The head of the 2 ← 0 band of ²³Na¹²C⁻

For the ³Σ⁻ state of ²³Na¹²C⁻, with electron spin ignored, let ρ = r/(2.374 Å) > 0 be the scaled bond length and z = 1 − 1/ρ. At rotational quantum number J, in cm⁻¹,

H_J = 0.3794(−d²/dρ² + J(J + 1)/ρ²) + V, V = 71200z² − 95000z³ − 36000z⁴ + 91000z⁵ + 480000z⁶.

The constant B = 0.3794 belongs to the reduced mass 7.8845 u. V was fitted to B3LYP/def2-TZVPPD energies from 2.04 to 3.07 Å (rms error 0.9 cm⁻¹ about its unrounded minimum) and made to keep a single well outside that range; the rounded numbers define H_J.

Its eigenvalues are E(v, J), v = 0, 1, …. The R branch has lines R(J) = E(2, J + 1) − E(0, J). Find a J at which they stop rising and turn back, and prove it. All claims are about this model, not about experiment.

Bounds, including derived ones, are rounded outwards (lower ones down, upper ones up). Widths come from the rounded bounds, not all of which are printed.

An uncertified grid solution has rotational constants B₀ = 0.37633 and B₂ = 0.36403. With m = J + 1 the lines are then near 632.61 + 0.74036m − 0.0123m², highest at J ≈ 29.1. The centrifugal term −4Dm³, with D = 0.3794²/71200 = 2.02×10⁻⁶, moves this to 28.3, and the grid's own lines peak at J = 28. A proof needs opposite signs for

R(28) − R(27) = E(2, 29) − E(2, 28) − E(0, 28) + E(0, 27),
R(29) − R(28) = E(2, 30) − E(2, 29) − E(0, 29) + E(0, 28).

Upper bounds alone decide neither. Sharp lower bounds up to v = 2 need a rough one on v = 3. Sturm's theorem gives V ≥ 44800(z − 0.0007)² − 1 on z < 1. This Kratzer potential has the exact levels 44800·0.9993²·(1 − g/n²) − 1, with g = 44800/0.3794 = 118081.181 and n = v + ½ + √(g + (J + ½)²). Hence E(3, 27) ≥ 1172.7 (n = 348.228053), E(3, 28) ≥ 1193 (n = 348.309267), E(3, 29) ≥ 1214.1 (n = 348.393362) and E(3, 30) ≥ 1235.8 (n = 348.480334).

At J = 29, the 3 functions ρ^(420.9 + k) exp(−413ρ), k = 0, 1, 2, have Ritz values θ = 489.28, 804.59, 1111.93, rounded up. The residuals (H − θᵢ)φᵢ of the Ritz vectors have the Gram matrix

G ≈ [89.40, −48.82, 24.48; −48.82, 353.3, −161.6; 24.48, −161.6, 805.4].

The distances to 1214.1 are d = 724.8, 409.5, 102.2. Lehmann's lower bounds are the eigenvalues of the matrix form of Temple's formula,

θᵢδᵢⱼ − Gᵢⱼ/√(dᵢdⱼ) ≈ [489.15, 0.09, −0.09; 0.09, 803.72, 0.79; −0.09, 0.79, 1104.04],

namely E(0, 29) ≥ 489.15, E(1, 29) ≥ 803.71 and E(2, 29) ≥ 1104.03.

The table's first two rows take their upper bounds from ρ^420.9 to ρ^422.9, times exp(−413ρ), and each later row adds one power at either end. Widths of enclosures are relative to 2B = 0.7588, the spacing of lines near the band's origin. Bounds that are not printed are kept to 7 decimals. Lehmann's times leave out optimizing the Kratzer potential and the exponents.

lower bounds | width of E(0, 29) | width of E(2, 29) | R(28) − R(27) | R(29) − R(28) | time
Kratzer | 4550% | 19600% | [−184, 184] | [−183, 184] | 200 ms
Lehmann, 3 functions | 17% | 1040% | [−9, 9] | [−9, 9] | 20 ms
Lehmann, 5 functions | 0.048% | 984% | [−8, 8] | [−8, 8] | 20 ms
Lehmann, 7 functions | 0.0031% | 4.9% | [−0.022, 0.055] | [−0.047, 0.027] | 30 ms
Lehmann, 9 functions | 9.2×10⁻⁵% | 0.24% | [0.0140, 0.0176] | [−0.0126, −0.0087] | 40 ms
Lehmann, 11 functions | 1.3×10⁻⁵% | 0.010% | [0.01581, 0.01598] | [−0.01062, −0.01045] | 50 ms
Lehmann, 13 functions | 1.3×10⁻⁵% | 4.0×10⁻⁵% | [0.0158918, 0.0158925] | [−0.0105377, −0.0105369] | 60 ms

Both signs are first decided with 9 functions. The last row gives

J | E(0, J) | E(2, J + 1) | R(J)
27 | [446.6617061, 446.6617062] | [1090.1553074, 1090.1553076] | [643.4936012, 643.4936015]
28 | [467.5573645, 467.5573646] | [1111.0668579, 1111.0668582] | [643.5094933, 643.5094937]
29 | [489.1857892, 489.1857893] | [1132.6847453, 1132.6847456] | [643.4989560, 643.4989564]

So the R branch of ²³Na¹²C⁻ turns back at J = 28, about 10.9 cm⁻¹ above the band's origin. The rigid estimate 29.1 is 1 line too late, and the corrected one, 28.3, names the right line.

Gaps and ratios use the printed bounds unless stated. Intermediate decimals and uncertified values are each rounded from full precision.